Ca¹⁸⁺: a lower bound from the local energy, built term by term

Electrons 1 and 2 move around a fixed nucleus of charge 20. Their distances from it are a and b, and from each other u, and ∇ acts on the coordinates of both. E is the ground-state energy. In units of 1/20 bohr and 400 hartree
  H = −∇²/2 + V, with V = −1/a − 1/b + 1/(20u).
A large variational calculation gives E ≈ −0.969143 (computed), and the continuum starts at −0.5. The task is to prove a lower bound without a basis set.

Use Hylleraas's coordinates s = a + b, t = a − b and u. Let p = ab, and let c = (a² + b² − u²)/(2ab) be the cosine of the angle at the nucleus. So V = 1/(20u) − s/p, and the configurations are |t| ≤ u ≤ s. The lowest state is unique and has no nodes, so it is a function of s, t and u that is even in t. With Δ = ∇²,
  |∇s|² = 2, |∇t|² = 2, |∇u|² = 2, ∇s·∇t = 0, ∇s·∇u = s(1 − c)/u, ∇t·∇u = t(1 + c)/u, Δs = 2s/p, Δt = −2t/p, Δu = 4/u.

The local energy of φ = exp(−S) is
  W = Hφ/φ = V + ΔS/2 − |∇S|²/2.
For any state ψ of this form, integration by parts gives ⟨ψ|H − W|ψ⟩ = ∫|∇ψ − ψ∇φ/φ|²/2 ≥ 0, so E ≥ inf W (Barta's inequality). Here S must be finite inside the region. It may have cusps, but no kink across a surface, which would add a delta function to W. W is concave in the coefficients of S, so optimizing them is a convex problem with one constraint for each configuration, and only a few constraints are active. Adding a multiple of f to S changes W at the rate Δf/2 − ∇S·∇f. It can raise the best bound by at most its coefficient times the sum of these rates, weighted by the active constraints' Lagrange multipliers. Limits are for ε → 0⁺. Where W diverges, the constraint is that its leading coefficient is not negative, and the rates are those of that coefficient. The rates use the printed coefficients. Multipliers and optimized values are only computed. The multipliers add up to 1, apart from those where W diverges, and negligible ones are left out. “Proved” means that W ≥ the bound, with its denominators cleared, was verified rigorously for all configurations by Bernstein subdivision. Proved bounds are rounded down, and the gaps and their percentages come from the bounds and E as printed.

Start with S = αs + βu, for which
  W = (40β + 1)/(20u) − α² − β² − αβs(1 − c)/u + (α − 1)s/p.
With β = 0 and α = 1, E ≥ −1 is proved, which leaves a gap of 0.031 to the computed E.
At the optimum, the active constraints are:
  (1) s = 2/ε, t = 1/ε, u = 1/ε (both far away, in line on the same side of the nucleus): W → −α² − β², multiplier 1
  (2) s = 2 + ε, t = 2, u = 2 (electron 2 at the nucleus, in line on the same side of the nucleus): εW → 2α − 2, multiplier 1

Each new term comes from a scan of simple ones, with constants sized from the variational wave function. Every candidate in turn is added, with all the coefficients roughly optimized, and one is picked by how much of the gap it closes, with a penalty for a long Δf. The other candidates shown are sampled afterwards, favouring those that gain, but leaving out any that beat it or nearly tie. Pairs of the candidates shown are tried too, though some may be skipped. A pair is kept only if it looks clearly better than those tried that include the term picked and have no tiny coefficient. The search also tries dropping a term that it added earlier, or changing any constant in it. These tries are reported only when they are adopted.

Round 1. About 70 candidates are tried for a term γf, including these:
  f = ln(5 + a) + ln(5 + b), Δf = 2/(a(5 + a)) − 1/(5 + a)² + 2/(b(5 + b)) − 1/(5 + b)².
  f = ln(2 + u), Δf = 4/(u(2 + u)) − 2/(2 + u)².
  f = t²/(s + u), Δf = 4/(s + u) − 4t²/(p(s + u)) − 4t²(2 + c)/(u(s + u)²) − 2st²/(p(s + u)²) + 4st²(1 − c)/(u(s + u)³) + 8t²/(s + u)³.
  f = t²/s, Δf = 4/s + 4t²/s³ − 6t²/(sp).
  f = 1/(2 + s + u), Δf = −4/(u(2 + s + u)²) − 2s/(p(2 + s + u)²) + 8/(2 + s + u)³ + 4s(1 − c)/(u(2 + s + u)³).
  f = t², Δf = 4 − 4t²/p. It makes ε²W → −4γ² at s = 2/ε, t = 1/ε, u = 1/ε, so γ = 0.
With all the coefficients optimized again:
  f | rates at (1), (2) | weighted sum | best γ | bound
  ln(5 + a) + ln(5 + b) | 0, 0.4 | 0.4 | 0.32 | −0.980
  ln(2 + u) | 0, 0 | 0 | no gain (meaning under about 1% of what is left to gain)
  t²/(s + u) | 0.22, −2.5 | −2.3 | −0.0078 | −0.985
  t²/s | 0.5, −6 | −5.5 | −0.0036 | −0.987
  1/(2 + s + u) | 0, −0.056 | −0.056 | no gain
Keep ln(5 + a) + ln(5 + b), so that S = αs + βu + γ(ln(5 + a) + ln(5 + b)).
With γ = 0.3, β = −0.004 and α = 0.944, E ≥ −0.9802 is proved, which leaves a gap of 0.011.
At the optimum, the active constraints are:
  (1) s = 3.71, t = 2.63, u = 2.63 (in line on the same side of the nucleus): multiplier 0.59
  (2) s = 2.36, t = 0, u = 2.36 (in line on opposite sides of the nucleus): multiplier 0.41
Constraint (1) lies on u = t, where
  W = (40β + 1)/(20t) + 4γ/((10 + s − t)(s − t)) − 2γ/(10 + s − t)² + 2γ/((5 + 0.5s + 0.5t)(s + t)) − γ/(2(5 + 0.5s + 0.5t)²) + 4(α − 1)s/(s² − t²) − (α + γ/(10 + s − t) + 0.5γ/(5 + 0.5s + 0.5t))² − (β − γ/(10 + s − t) + 0.5γ/(5 + 0.5s + 0.5t))².

Round 2. About 70 candidates are tried for a term δf, including these:
  f = t²/(5 + u)², Δf = 4/(5 + u)² − 4t²/(p(5 + u)²) − 8t²(2 + c)/(u(5 + u)³) + 12t²/(5 + u)⁴.
  f = su, Δf = 2s(3 − c)/u + 2su/p. It makes ε²W → −δ² at s = 1/ε + 2, t = 0, u = 2, so δ = 0.
  f = t²/s.
  f = u³/(1 + s)², Δf = 24u/(1 + s)² − 12su(1 − c)/(1 + s)³ − 4su³/(p(1 + s)³) + 12u³/(1 + s)⁴.
  f = t²u/(1 + s)², Δf = 4t²(2 + c)/(u(1 + s)²) + 4u/(1 + s)² − 4t²u/(p(1 + s)²) + 4st²(c − 1)/(u(1 + s)³) − 4st²u/(p(1 + s)³) + 12t²u/(1 + s)⁴.
  f = t²/(5 + u²), Δf = 4/(5 + u²) − 4t²/(p(5 + u²)) − 4t²(5 + 2c)/(5 + u²)² + 16t²u²/(5 + u²)³.
With all the coefficients optimized again:
  f | rates at (1), (2) | weighted sum | best δ | bound
  t²/(5 + u)² | −0.16, 0.037 | −0.079 | −0.084 | −0.9748
  t²/s | −1.4, 0.85 | −0.48 | −0.0041 | −0.9785
  u³/(1 + s)² | 1.6, −1.4 | 0.37 | 0.0030 | −0.9788
  t²u/(1 + s)² | 0.17, 0.42 | 0.27 | 0.0025 | −0.9792
  t²/(5 + u²) | −0.96, 0.19 | −0.49 | −0.014 | −0.9749
Keep t²/(5 + u)², so that S = αs + βu + γ(ln(5 + a) + ln(5 + b)) + δt²/(5 + u)².
With δ = −0.08, γ = 0.18, β = −0.009 and α = 0.9641, E ≥ −0.975 is proved, which leaves a gap of 0.0059.
At the optimum, the active constraints are:
  (1) s = 3.2, t = 1.53, u = 2.05 (58° apart as seen from the nucleus): multiplier 0.63
  (2) s = 2.34, t = 0.05, u = 1.86 (105° apart as seen from the nucleus): multiplier 0.35
  (3) s = 1/ε + 0.1, t = 1/ε, u = 1/ε (electron 1 far away, in line on the same side of the nucleus): W → −α² − 20αγ/101 − β² + 20βγ/101 − 200γ²/10201 + 20α + 40200γ/10201 − 20, multiplier 0.02
Constraint (3) lies on s = 1/ε + ℓ, t = 1/ε, u = 1/ε for some ℓ, where
  W → 2(α − 1)/ℓ + 2γ/(ℓ(5 + 0.5ℓ)) − γ/(2(5 + 0.5ℓ)²) − (α + 0.5γ/(5 + 0.5ℓ))² − (β − 0.5γ/(5 + 0.5ℓ))².

Round 3. About 60 candidates are tried for a term ηf, including these:
  f = u²/(s + u), Δf = 4(3s³ − st² − 2su² − 2t²u)/((s + u)²(s² − t²)).
  f = ln(1 + u), Δf = 4/(u(1 + u)) − 2/(1 + u)².
  f = u/(10 + s), Δf = 4/(u(10 + s)) − 2s(1 − c)/(u(10 + s)²) − 2su/(p(10 + s)²) + 4u/(10 + s)³.
  f = ln(3 + s²), Δf = 4/(3 + s²) + 4s²/(p(3 + s²)) − 8s²/(3 + s²)².
  f = u/(1 + s), Δf = 4/(u(1 + s)) − 2s(1 − c)/(u(1 + s)²) − 2su/(p(1 + s)²) + 4u/(1 + s)³.
With all the coefficients optimized again:
  f | rates at (1), (2), (3) | weighted sum | best η | bound
  u²/(s + u) | 0.36, −0.23, −4.5 | 0.056 | 0.0097 | −0.9744
  ln(1 + u) | −0.019, −0.29, 0 | −0.11 | −0.022 | −0.9726
  u/(10 + s) | 0.0223, −0.0446, 0 | −0.0016 | −0.15 | −0.9747
  ln(3 + s²) | −0.26, −0.21, 0 | −0.24 | −0.0068 | −0.9740
  u/(1 + s) | 0.12, −0.14, 0 | 0.027 | no gain
Keep ln(1 + u), so that S = αs + βu + γ(ln(5 + a) + ln(5 + b)) + δt²/(5 + u)² + η ln(1 + u).
With η = −0.022, δ = −0.09, γ = 0.19, β = −0.0029 and α = 0.9621, E ≥ −0.9727 is proved, which leaves a gap of 0.0036.
At the optimum, the active constraints are:
  (1) s = 2.83, t = 0.04, u = 2.58 (131° apart as seen from the nucleus): multiplier 0.61
  (2) s = 2.39, t = 1.15, u = 1.15 (in line on the same side of the nucleus): multiplier 0.34
  (3) s = 1/ε + 0.25, t = 1/ε, u = 1/ε (electron 1 far away, in line on the same side of the nucleus): W → −α² − 8αγ/41 − β² + 8βγ/41 − 32γ²/1681 + 8α + 2592γ/1681 − 8, multiplier 0.05
  (4) s = 2 + ε, t = 0, u = ε (electrons 1 and 2 together): εW → 2β + 2η + 1/20, multiplier 0.0067

Round 4. About 60 candidates are tried for a term ζf, including these:
  f = t²/(5 + t²), Δf = 4/(5 + t²) − 4t²/(p(5 + t²)) − 20t²/(5 + t²)² + 4t⁴/(p(5 + t²)²) + 16t⁴/(5 + t²)³.
  f = u/(1 + s)², Δf = 4/(u(1 + s)²) − 4s(1 − c)/(u(1 + s)³) − 4su/(p(1 + s)³) + 12u/(1 + s)⁴.
  f = t². It makes ε²W → −4ζ² at s = 2/ε, t = 1/ε, u = 1/ε, so ζ = 0.
  f = t²u/(1 + s)³, Δf = 4t²(2 + c)/(u(1 + s)³) + 4u/(1 + s)³ − 4t²u/(p(1 + s)³) + 6st²(c − 1)/(u(1 + s)⁴) − 6st²u/(p(1 + s)⁴) + 24t²u/(1 + s)⁵.
With all the coefficients optimized again:
  f | rates at (1), (2), (3), (4) | weighted sum | best ζ | bound
  t²/(5 + t²) | 0.40, −0.25, 0, 0 | 0.16 | 0.00039 | −0.9725
  u/(1 + s)² | −0.011, 0.20, 0, 0.22 | 0.063 | 0.0057 | −0.9723
  t²u/(1 + s)³ | 0.092, 0.20, 0, 0 | 0.12 | 0.012 | −0.9715
Keep t²u/(1 + s)³, so that S = αs + βu + γ(ln(5 + a) + ln(5 + b)) + δt²/(5 + u)² + η ln(1 + u) + ζt²u/(1 + s)³.
With ζ = 0.012, η = −0.021, δ = −0.094, γ = 0.2, β = −0.004 and α = 0.9601, E ≥ −0.9716 is proved, which leaves a gap of 0.0025.
At the optimum, the active constraints are:
  (1) s = 2.9, t = 1.12, u = 2.05 (80° apart as seen from the nucleus): multiplier 0.99
  (2) s = 1/ε + 0.1, t = 1/ε, u = 1/ε (electron 1 far away, in line on the same side of the nucleus): W → −α² − 20αγ/101 − β² + 20βγ/101 − 200γ²/10201 + 20α + 40200γ/10201 − 20, multiplier 0.01
  (3) s = 2 + ε, t = 0, u = ε (electrons 1 and 2 together): εW → 2β + 2η + 1/20, multiplier 0.079
  (4) s = 1.1 + ε, t = 1.1, u = 1.1 (electron 2 at the nucleus, in line on the same side of the nucleus): εW → 2α + 2γ/5 − 440δ/3721 − 60500ζ/64827 − 2, multiplier 0.074

Round 5. About 60 candidates are tried for a term κf, including these:
  f = su. It makes ε²W → −κ² at s = 1/ε + 2, t = 0, u = 2, so κ = 0.
  f = ln(30 + s²), Δf = 4/(30 + s²) + 4s²/(p(30 + s²)) − 8s²/(30 + s²)².
  f = t². It makes ε²W → −4κ² at s = 2/ε, t = 1/ε, u = 1/ε, so κ = 0.
  f = ln(1 + a²) + ln(1 + b²), Δf = 6/(1 + a²) − 4a²/(1 + a²)² + 6/(1 + b²) − 4b²/(1 + b²)².
  f = ln(3 + s²).
  f = ln(5 + s² + t²), Δf = 8(15 + 2s² + 2t²)/(5 + s² + t²)².
With all the coefficients optimized again:
  f | rates at (1), (2), (3), (4) | weighted sum | best κ | bound
  ln(30 + s²) | −0.023, 0, 0, 0.14 | −0.012 | −0.0076 | −0.97146
  ln(1 + a²) + ln(1 + b²) | −0.31, 2.9, 0, 0 | −0.28 | −0.0011 | −0.97132
  ln(3 + s²) | −0.26, 0, 0, 1.0 | −0.18 | −0.012 | −0.97079
  ln(5 + s² + t²) | −0.14, 0, 0, 0 | −0.14 | −0.0069 | −0.97093
Keep ln(3 + s²), so that S = αs + βu + γ(ln(5 + a) + ln(5 + b)) + δt²/(5 + u)² + η ln(1 + u) + ζt²u/(1 + s)³ + κ ln(3 + s²).
With κ = −0.012, ζ = 0.012, η = −0.02, δ = −0.108, γ = 0.203, β = −0.004 and α = 0.9653, E ≥ −0.97087 is proved, which leaves a gap of 0.0017.
At the optimum, the active constraints are:
  (1) s = 3.4, t = 1.2, u = 2.46 (85° apart as seen from the nucleus): multiplier 0.57
  (2) s = 2.19, t = 0.04, u = 1.68 (100° apart as seen from the nucleus): multiplier 0.24
  (3) s = 1.4, t = 0.7, u = 0.7 (in line on the same side of the nucleus): multiplier 0.14
  (4) s = 9.2, t = 7.2, u = 9 (141° apart as seen from the nucleus): multiplier 0.05
  (5) s = 1.4 + ε, t = 1.4, u = 1.4 (electron 2 at the nucleus, in line on the same side of the nucleus): εW → 2α + 2γ/5 − 35δ/256 − 1225ζ/1152 + 35κ/31 − 2, multiplier 0.09

Round 6. About 40 candidates are tried for a term νf, including these:
  f = t²/(1 + s)³, Δf = 4/(1 + s)³ − 4t²/(p(1 + s)³) − 6st²/(p(1 + s)⁴) + 24t²/(1 + s)⁵.
  f = t²/(s + u).
  f = u²/(3 + s²), Δf = 12/(3 + s²) − 8s²(1 − c)/(3 + s²)² − 4u²/(3 + s²)² − 4s²u²/(p(3 + s²)²) + 16s²u²/(3 + s²)³.
  f = t². It makes ε²W → −4ν² at s = 2/ε, t = 1/ε, u = 1/ε, so ν = 0.
  f = u²/(s + u).
  f = 1/(5 + s + u), Δf = −4/(u(5 + s + u)²) − 2s/(p(5 + s + u)²) + 8/(5 + s + u)³ + 4s(1 − c)/(u(5 + s + u)³).
With all the coefficients optimized again:
  f | rates at (1), (2), (3), (4), (5) | weighted sum | best ν | bound
  t²/(1 + s)³ | 0.028, 0.062, −0.051, 0.0082, −0.76 | −0.044 | −0.0080 | −0.97061
  t²/(s + u) | 0.21, 0.52, −1.2, −0.12, −2.5 | −0.15 | −0.0032 | −0.97048
  u²/(3 + s²) | 0.045, −0.084, 1.1, −0.15, −0.45 | 0.11 | 0.0020 | −0.97065
  u²/(s + u) | −0.093, −0.12, 1.9, −0.95, −0.5 | 0.092 | 0.0033 | −0.97056
  1/(5 + s + u) | 0.014, 0.016, −0.082, 0.0051, −0.033 | −0.0024 | −0.042 | −0.97071
Keep t²/(s + u), so that S = αs + βu + γ(ln(5 + a) + ln(5 + b)) + δt²/(5 + u)² + η ln(1 + u) + ζt²u/(1 + s)³ + κ ln(3 + s²) + νt²/(s + u).
With ν = −0.003, κ = −0.007, ζ = 0.012, η = −0.0203, δ = −0.083, γ = 0.163, β = −0.004 and α = 0.9684, E ≥ −0.97053 is proved, which leaves a gap of 0.0014.

So far, S = 0.9684s − 0.004u + 0.163(ln(5 + a) + ln(5 + b)) − 0.083t²/(5 + u)² − 0.0203 ln(1 + u) + 0.012t²u/(1 + s)³ − 0.007 ln(3 + s²) − 0.003t²/(s + u)
gives E ≥ −0.97053. The gap is 4.5% of the first one, and 0.30% of the binding energy. Optimized, all the terms give −0.97048, and leaving out one that was added earlier would give:
  without ln(5 + a) + ln(5 + b): −0.9779
  without t²/(5 + u)²: −0.9716
  without ln(1 + u): −0.9729
  without t²u/(1 + s)³: −0.9716
  without ln(3 + s²): −0.9715

The search went further. Those steps are left out, as each gained little or was not proved, but they did lead to a better bound. The best one proved is E ≥ −0.97042, which leaves a gap of 0.0013, and comes from
  S = 0.9703s − 0.0059u + 0.156(ln(5 + a) + ln(5 + b)) − 0.089t²/(5 + u)² − 0.019 ln(1 + u) + 0.01t²u/(1 + s)³ − 0.006 ln(3 + s²) − 0.0023t²/(s + u) − 0.005 ln(3 + s − u).